Finite-size gap criteria for a spin-2 chain with a deformed double valence bond

On an infinite chain with the spin-2 states |2⟩, |1⟩, |0⟩, |−1⟩, |−2⟩, Ω has amplitudes ⋯A(s₁)A(s₂)⋯, where
A(2) = [[0,0,3], [0,0,0], [0,0,0]]
A(1) = [[0,2,0], [0,0,−2], [0,0,0]]
A(0) = [[1,0,0], [0,−1,0], [0,0,1]]
A(−1) = [[0,0,0], [−1,0,0], [0,1,0]]
A(−2) = [[0,0,0], [0,0,0], [1,0,0]]
In H = Σhᵢ, each h projects 2 adjacent sites on the kernel of their density matrix in Ω. Bound the bulk gap Δ.

All bounds are rounded outwards (lower ones down, upper ones up). The percentage width comes from the printed bounds, as does the percentage after “at least”, which is rounded down.

The entries of A(s₁)A(s₂) give the 2-site states that occur in Ω:
(1,1): 3|2,−2⟩ − 2|1,−1⟩ + |0,0⟩
(1,2): 3|2,−1⟩ − 2|1,0⟩ + 2|0,1⟩
(1,3): 3|2,0⟩ − 4|1,1⟩ + 3|0,2⟩
(2,1): −2|1,−2⟩ + |0,−1⟩ − |−1,0⟩
(2,2): −2|1,−1⟩ + |0,0⟩ − 2|−1,1⟩
(2,3): −2|1,0⟩ + 2|0,1⟩ − 3|−1,2⟩
(3,1): |0,−2⟩ − |−1,−1⟩ + |−2,0⟩
(3,2): |0,−1⟩ − |−1,0⟩ + 2|−2,1⟩
(3,3): |0,0⟩ − 2|−1,1⟩ + 3|−2,2⟩
They span 9 of 25 dimensions. Products of length 2 span all 3×3 matrices and 3 sites have exactly 9 zero-energy states. So on any longer stretch those differ only by their end indices, and Ω is the infinite chain's only one. The range of h is the orthogonal complement, spanned by these orthogonal vectors (squared norms in brackets):
φ₁ = |2,2⟩ (1); φ₂ = |2,1⟩ (1); φ₃ = |1,2⟩ (1); φ₄ = |−1,−2⟩ (1); φ₅ = |−2,−1⟩ (1); φ₆ = |−2,−2⟩ (1)
φ₇ = |2,0⟩ − |0,2⟩ (2); φ₈ = 2|2,0⟩ + 3|1,1⟩ + 2|0,2⟩ (17)
φ₉ = |1,0⟩ + |0,1⟩ (2); φ₁₀ = 4|2,−1⟩ + 3|1,0⟩ − 3|0,1⟩ − 4|−1,2⟩ (50)
φ₁₁ = 2|2,−2⟩ + 3|1,−1⟩ − 3|−1,1⟩ − 2|−2,2⟩ (26); φ₁₂ = 2|2,−2⟩ − 3|1,−1⟩ − 12|0,0⟩ − 3|−1,1⟩ + 2|−2,2⟩ (170)
φ₁₃ = |0,−1⟩ + |−1,0⟩ (2); φ₁₄ = |1,−2⟩ + |0,−1⟩ − |−1,0⟩ − |−2,1⟩ (4)
φ₁₅ = |0,−2⟩ + |−1,−1⟩ (2); φ₁₆ = |0,−2⟩ − |−1,−1⟩ − 2|−2,0⟩ (6)

H² is H plus anticommutators, and only those of overlapping terms can be negative. Projectors obey {h₁,h₂} ≥ −c(h₁ + h₂), where c² is the largest eigenvalue x < 1 of h₁h₂. Its distinct blocks with such an x above 0, with the inner products of the unnormalized vectors:
φ₁|0⟩, φ₂|1⟩, φ₇|2⟩, φ₈|2⟩ against |0⟩φ₁, |1⟩φ₃, |2⟩φ₇, |2⟩φ₈: [[0,0,1,2], [0,0,0,3], [−1,0,−1,2], [2,3,−2,4]]; (1156x − 81)(x − 1)³ = 0; x = 81/1156
φ₁|−1⟩, φ₂|0⟩, φ₃|0⟩, φ₇|1⟩, φ₈|1⟩, φ₉|2⟩, φ₁₀|2⟩ against |−1⟩φ₁, |0⟩φ₂, |0⟩φ₃, |1⟩φ₇, |1⟩φ₈, |2⟩φ₉, |2⟩φ₁₀: [[0,0,0,0,0,0,4], [0,0,0,0,0,1,3], [0,0,0,1,2,0,0], [0,−1,0,0,0,1,−3], [0,2,0,0,9,2,−6], [0,0,1,−1,2,0,0], [−4,0,−3,−3,6,0,−16]]; (x − 1)⁴(180625x³ − 154121x² + 27604x − 324) = 0; x = 0.606
On the 15 states connected to |2,2,−2⟩ h₁ and h₂ have ranks 9 and 9; x = 0.506
On the 18 states connected to |2,1,−2⟩ h₁ and h₂ have ranks 10 and 10; x = 0.671
On the 19 states connected to |2,0,−2⟩ h₁ and h₂ have ranks 10 and 10; x = 0.670
On the 18 states connected to |2,−1,−2⟩ h₁ and h₂ have ranks 10 and 10; x = 0.593
On the 15 states connected to |2,−2,−2⟩ h₁ and h₂ have ranks 9 and 9; x = 0.469
φ₄|0⟩, φ₅|0⟩, φ₆|1⟩, φ₁₃|−2⟩, φ₁₄|−2⟩, φ₁₅|−1⟩, φ₁₆|−1⟩ against |0⟩φ₄, |0⟩φ₅, |1⟩φ₆, |−2⟩φ₁₃, |−2⟩φ₁₄, |−1⟩φ₁₅, |−1⟩φ₁₆: [[0,0,0,0,0,0,−2], [0,0,0,1,−1,0,0], [0,0,0,0,−1,0,0], [1,0,0,0,0,1,1], [1,0,1,0,−1,−1,−1], [0,1,0,0,0,1,−1], [0,1,0,−2,−2,−1,1]]; (x − 1)⁴(576x³ − 484x² + 68x − 1) = 0; x = 0.667
φ₅|−1⟩, φ₆|0⟩, φ₁₅|−2⟩, φ₁₆|−2⟩ against |−1⟩φ₄, |0⟩φ₆, |−2⟩φ₁₅, |−2⟩φ₁₆: [[0,0,1,−1], [0,0,0,−2], [1,1,0,0], [−1,1,−2,−2]]; (9x − 1)(x − 1)³ = 0; x = 1/9
So c ≤ 0.82: H² ≥ (1 − 2c)H has coefficient −0.64 and fails.

Finite-size criteria. Let εₘ be the least nonzero level of m consecutive terms. Here ε₄ ≥ 0.1419, so for weights wⱼ the translates of (Σwⱼhⱼ)² sum to at least ε₄(Σwⱼ)²H/4, by Cauchy–Schwarz. That sum counts the products of terms n apart with weight qₙ = Σwⱼwⱼ₊ₙ. Compared with q₁H², it lacks only products of commuting terms, which are ≥ 0, and h² = h bounds its excess.
Knabe's flat weights: w = (1, 1, 1, 1), q = (4, 3, 2, 1), so 3H² + H ≥ (4²/4)·0.1419H, which is empty unless ε₄ > 1/4.
Gosset and Mozgunov's j(m + 1 − j): w = (2, 3, 3, 2), q = (26, 21, 12, 4), so 21H² + 5H ≥ (10²/4)·0.1419H, which is empty unless ε₄ > 1/5.

The transfer map E(X) = ΣA(s)XA(s)ᵀ is [[1,4,9], [1,1,4], [1,1,1]] on X₁₁,X₂₂,X₃₃, [[−1,−4], [−1,−1]] on X₁₂,X₂₃ (likewise transposed) and 1 on X₁₃ (likewise transposed). From (x + 3)²(x − 1)⁴(x³ − 3x² − 14x − 9) = 0 its top eigenvalue is λ = 5.722, with left eigenvector L = diag(1, 1.524, 3.197) and right R = diag(1, 0.4767, 0.3128). The next in modulus is −3, so the correlation length is 1.55.

Upper bound. Superpose, with phases zˣ = e^(ikx), the states in which site x has B in place of A, where B(2) = 0, B(1) = 4e₁₃, B(0) = e₁₂ − e₂₃, B(−1) = e₁₁ + e₃₃, B(−2) = 0 in matrix units eᵢⱼ. A term of H feels only the copies with B under it, and each φ with N ≠ 0 contributes (from unrounded λ, L and R, here and below):
φ | N = ⟨φ|BA + zAB⟩ | tr(N†LNR)/‖φ‖²
φ₄ | e₃₁ | 3.197
φ₅ | ze₃₁ | 3.197
φ₉ | (2+2z)e₁₃ | 1.251 + 1.251 cos k
φ₁₀ | (6−6z)e₁₃ | 0.4504 − 0.4504 cos k
φ₁₁ | 6e₁₂ + 6ze₂₃ | 1.320
φ₁₂ | (−6−12z)e₁₂ + (12+6z)e₂₃ | 1.010 + 0.8076 cos k
φ₁₃ | ze₁₁ + (−1−z)e₂₂ + e₃₃ | 1.727 + 0.7267 cos k
φ₁₄ | (2+z)e₁₁ + (−1+z)e₂₂ + (−1−2z)e₃₃ | 2.863 + 1.637 cos k
φ₁₅ | (−1−z)e₂₁ + e₃₂ | 2.286 + 1.524 cos k
φ₁₆ | (−1+z)e₂₁ + (−1−2z)e₃₂ | 1.778 + 0.5081 cos k
The sum 19.08 + 6.004 cos k, over λ²tr(LR) = 89.27, is the energy per site: 0.1465 at k = π. Copies 0,1,2,3 sites apart overlap by 0.510, −0.0891, 0.117, −0.0491, and the Fourier sum of all overlaps is the squared norm per site, 1.137. So Δ ≤ 0.129. The single mode Σₓe^(ikx)(Oₓ − ⟨O⟩)Ω with O = Sᶻ and k = π gives 0.291. Optimizing B on 1, 2, 3 sites (36, 180, 900 parameters, 7 s) gives Δ ≤ 0.126, 0.107, 0.105 at k = π.

The lower bounds from each length follow, but no length makes a finite-size criterion positive. A semidefinite program also finds a γ for which H² − γH splits into positive m-term pieces and positive distant products, so Δ ≥ γ.
m | largest matrix | εₘ ≥ | unknowns in the program | γ | seconds
2 | 19 | 0.1807 | 21 | fails (≈ −0.56) | 0.06
3 | 85 | 0.1802 | 768 | 0.0420 | 0.9
4 | 381 | 0.1419 | – | not run | 0.6

So 0.0420 ≤ Δ ≤ 0.105, a width of 60% of the upper bound. The level ε₄ exceeds Δ by at least 35%.